Bounds on ground-state correlations in the spinless t–V model on the stacked honeycomb lattice at n = 1/2

Spinless fermions move on an infinite three-dimensional lattice with sites A and B in each cell. Each cell's bonds, with the far end's cell offset in brackets, are of two types:
  α: A–B, B–A(1,0,0), B–A(0,1,0)
  β (between layers): A–A(0,0,1), B–B(0,0,1)
Each site has five bonds.

  H = Σ_bonds [−t T_ij + V q_i q_j],

with T_ij = c†_i c_j + h.c. and q_i = n_i − ½. Here t = 1 and V = 3. There are n = 1/2 fermions per site, or 1 per cell, and e is the ground-state energy per site. What can be proved about ⟨q(A000) q(B000)⟩ and ⟨T(A000,B000)⟩ and about other local means, in any ground state averaged over the translations and point symmetries of H? Sites are named by position, so B100 is site B of cell (1,0,0).

Bounds and proved ranges are rounded outwards (lower ends down, upper ends up). Percentages and ratios come from the printed numbers.

Averaging also over the particle–hole symmetry changes none of the means bounded here. The state's expectation values (moments) have the given density, and obey four more kinds of constraint. Minimizing and maximizing a mean over all symmetric moments that do so is a semidefinite program, whose dual certifies the range.

Positivity: ⟨O†O⟩ ≥ 0 for every O on one bond, and for all linear combinations of the following. Operators are taken from windows: those of radius 0 to 2, counted in bonds, around the sites A000 B000 A001 B001 A010 A011 A100 A101 hold 8, 28 and 66 sites. The largest supplies c_i. That of radius 1 supplies n_i; c†_i c_j; c_i c_j; q_i c_j. Here a pair i, j is a bond. Adjoints are included. Positivity is also imposed for all O on the sites A000 B000 A001 B001 A002 B002 A011. These involve 654 moments and give e ≥ −2.1001.

Energy: a ground state lies below every trial state. Uncorrelated sites, filled at random, have energy 0. A Hartree–Fock state in a doubled cell (densities that differ by up to 0.94 on equivalent sites) gives e ≤ −2.0727. Separate rods holding 23/30 of the bonds, in matrix-product states of bond dimension 50, give e ≤ −1.5959. So the moments' energy is held below −2.0727.

Stationarity: ⟨[H, O]⟩ = 0 for every number-conserving O. A search among O of low degree gave four independent equations with no new moments, raising the bound to −2.1000.

Stability: the state is a ground state of H − μN for some chemical potential μ, so ⟨O†[H − μN, O]⟩ ≥ 0. This is imposed for linear combinations of one-site operators from the window of radius 1. Particle–hole symmetry allows μ = 0, so they may add or remove particles. For Hermitian O it is the sum rule ⟨[O, [H, O]]⟩ ≥ 0:
  O = q(A000) gives 3⟨T(A000,B000)⟩ + 2⟨T(A000,A001)⟩ ≥ 0.

The table has the proved ranges as constraints are added, and then as some are weakened again.
constraints | ⟨q(A000) q(B000)⟩ | ⟨T(A000,B000)⟩ | seconds
single bonds and energy | −0.2500 to 0.0570 | −0.535 to 1.000 | <0.1
positivity and energy | −0.2385 to −0.1992 | 0.097 to 0.251 | 6
+ stationarity | −0.2334 to −0.2048 | 0.111 to 0.234 | 6
+ stability | −0.2334 to −0.2048 | 0.111 to 0.234 | 5
no energy ceiling | −0.2470 to 0.0739 | −0.052 to 0.534 | 5
no energy ceiling and no stability | −0.2471 to 0.2500 | −0.534 to 0.534 | 4
For ⟨q(A000) q(B000)⟩, stationarity narrows the range by 27%. With no ceiling it is 11 times as wide, and there stability cuts 35% of the range. For ⟨T(A000,B000)⟩, stationarity narrows the range by 20%. With no ceiling it is 4.8 times as wide, and there stability cuts 45% of the range.

With all constraints, the proved ranges are these, beside uncertified values.
mean | bonds apart | proved range | best trial state
⟨T(A000,B000)⟩ | 1 | 0.111 to 0.234 | 0.152
⟨T(A000,A001)⟩ | 1 | 0.089 to 0.233 | 0.150
⟨q(A000) q(B000)⟩ | 1 | −0.2334 to −0.2048 | −0.2261
⟨q(A000) q(A001)⟩ | 1 | −0.232 to −0.202 | −0.226
⟨q(A000) q(B001)⟩ | 2 | 0.190 to 0.228 | 0.220
⟨q(A000) q(A002)⟩ | 2 | 0.178 to 0.230 | 0.220
⟨q(A000) q(A010)⟩ | 2 | 0.186 to 0.230 | 0.220

The energy itself is known to 1.3% of the 2.0727 gained over the uncorrelated sites: −2.1000 ≤ e ≤ −2.0727.